Shooting with a truncated series for a Coulomb-plus-quadratic potential in five dimensions

(a) A particle in five dimensions has H = −∇² + V with V = r²/2 − 4/r (ħ²/2m = 1). E₀ is its lowest energy. Enclose E₀ with a few terms of a Taylor series.
(b) As in (a), with V = r²/2 − 6/r.

(a) The ground state has no node, so work among radial states. Here ∇²ψ = ψ″ + 4ψ′/r, with weight r⁴.

Solve (H − E)Pφ = 0 by a series P = Σcₙrⁿ with c₀ = 1, and cut it off, leaving (H − E)Pφ = Rφ. If P > 0 and R ≥ 0, Barta's inequality gives E₀ ≥ E. If R ≤ 0 up to a first zero of P, then Pφ cut off there is a trial state, and E₀ ≤ E.

With E = 0 and φ = e^(−2r), n(n + 3)cₙ = 4ncₙ₋₁ − 4cₙ₋₂ + (1/2)cₙ₋₄. So c₁ = 4/4 = 1 and c₂ = (8 − 4)/10 = 2/5. Stopping there,
  P = 2r²/5 + r + 1 > 0
  R = r⁴/5 + r³/2 − 11r²/10 + 4r/5 = r(r − 1)²(r/5 + 4/5) + r³/10 + 3r²/10 ≥ 0
so E₀ ≥ 0.

With E = 1/4 and φ = e^(−r), n(n + 3)cₙ = (2n − 2)cₙ₋₁ − (5/4)cₙ₋₂ + (1/2)cₙ₋₄. So c₁ = 0/4 = 0, c₂ = (−5/4)/10 = −1/8, c₃ = (−1/2)/18 = −1/36 and c₄ = (−1/6 + 5/32 + 1/2)/28 = 47/2688. Stopping there,
  P = 47r⁴/2688 − r³/36 − r²/8 + 1 = (r − 3)²(47r²/2688 + 2r/27 + 1/9) + 37r³/12096 + 137r²/2688 > 0
  R = 47r⁶/5376 − r⁵/72 − 907r⁴/10752 + 11r³/63 = r³(r − 5/2)²(47r/5376 + 44/1575) + 761r⁵/403200 + 221r⁴/322560 ≥ 0
so E₀ ≥ 1/4 = 0.25.

With E = 3/2 and φ = e^(−2r), n(n + 3)cₙ = 4ncₙ₋₁ − (11/2)cₙ₋₂ + (1/2)cₙ₋₄. So c₁ = 4/4 = 1, c₂ = (8 − 11/2)/10 = 1/4 and c₃ = (3 − 11/2)/18 = −5/36. Stopping there,
  P(5) = 1 + 5 + 25/4 − 625/36 < 0
  −R = 5r⁵/72 − r⁴/8 − 91r³/72 + 223r²/72 = r²(r − 3)²(5r/72 + 59/288) + (25/288)r²(r − 19/5)² ≥ 0 up to r = 5
so E₀ ≤ 3/2 = 1.5.

With E = 1 and φ = e^(−2r), n(n + 3)cₙ = 4ncₙ₋₁ − 5cₙ₋₂ + (1/2)cₙ₋₄. So c₁ = 4/4 = 1, c₂ = (8 − 5)/10 = 3/10, c₃ = (18/5 − 5)/18 = −7/90 and c₄ = (−56/45 − 3/2 + 1/2)/28 = −101/1260. Stopping there,
  P(4) = 1 + 4 + 24/5 − 224/45 − 6464/315 < 0
  −R = 101r⁶/2520 + 7r⁵/180 − 347r⁴/630 + 5r³/7 = (101/2520)r⁴(r − 2)² + (251/1260)r³(r − 448/251)² + 6299r³/79065 ≥ 0 up to r = 4
so E₀ ≤ 1.

So 0.25 ≤ E₀ ≤ 1.00, a gap of 27% of the kinetic energy (2.80). Numerically (uncertified) E₀ ≈ 0.656. On the same scale the lower bounds 0.00 and 0.25 miss it by 23% and 15%, and the upper bounds 1.50 and 1.00 by 30% and 12%.

(b) With E = −7/5 and φ = e^(−5r/2), n(n + 3)cₙ = (5n − 1)cₙ₋₁ − (97/20)cₙ₋₂ + (1/2)cₙ₋₄. So c₁ = 4/4 = 1 and c₂ = (9 − 97/20)/10 = 83/200. Stopping there,
  P = 83r²/200 + r + 1 > 0
  R = 83r⁴/400 + r³/2 − 6051r²/4000 + 24r/25 = r(r − 1)²(83r/400 + 183/200) + 439r²/4000 + 9r/200 ≥ 0
so E₀ ≥ −7/5 = −1.4.

With E = −1 and φ = e^(−2r), n(n + 3)cₙ = (4n − 2)cₙ₋₁ − 3cₙ₋₂ + (1/2)cₙ₋₄. So c₁ = 2/4 = 1/2, c₂ = (3 − 3)/10 = 0 and c₃ = (−3/2)/18 = −1/12. Stopping there,
  P(4) = 1 + 2 − 16/3 < 0
  −R = r⁵/24 − r³/2 + 2r²/3 = r²(r − 2)²(r/24 + 1/6) ≥ 0 up to r = 4
so E₀ ≤ −1.

So −1.40 ≤ E₀ ≤ −1.00, a gap of 11% of the kinetic energy (3.79). Numerically (uncertified) E₀ ≈ −1.130. On the same scale the lower bound misses it by 7.1%, and the upper by 3.4%.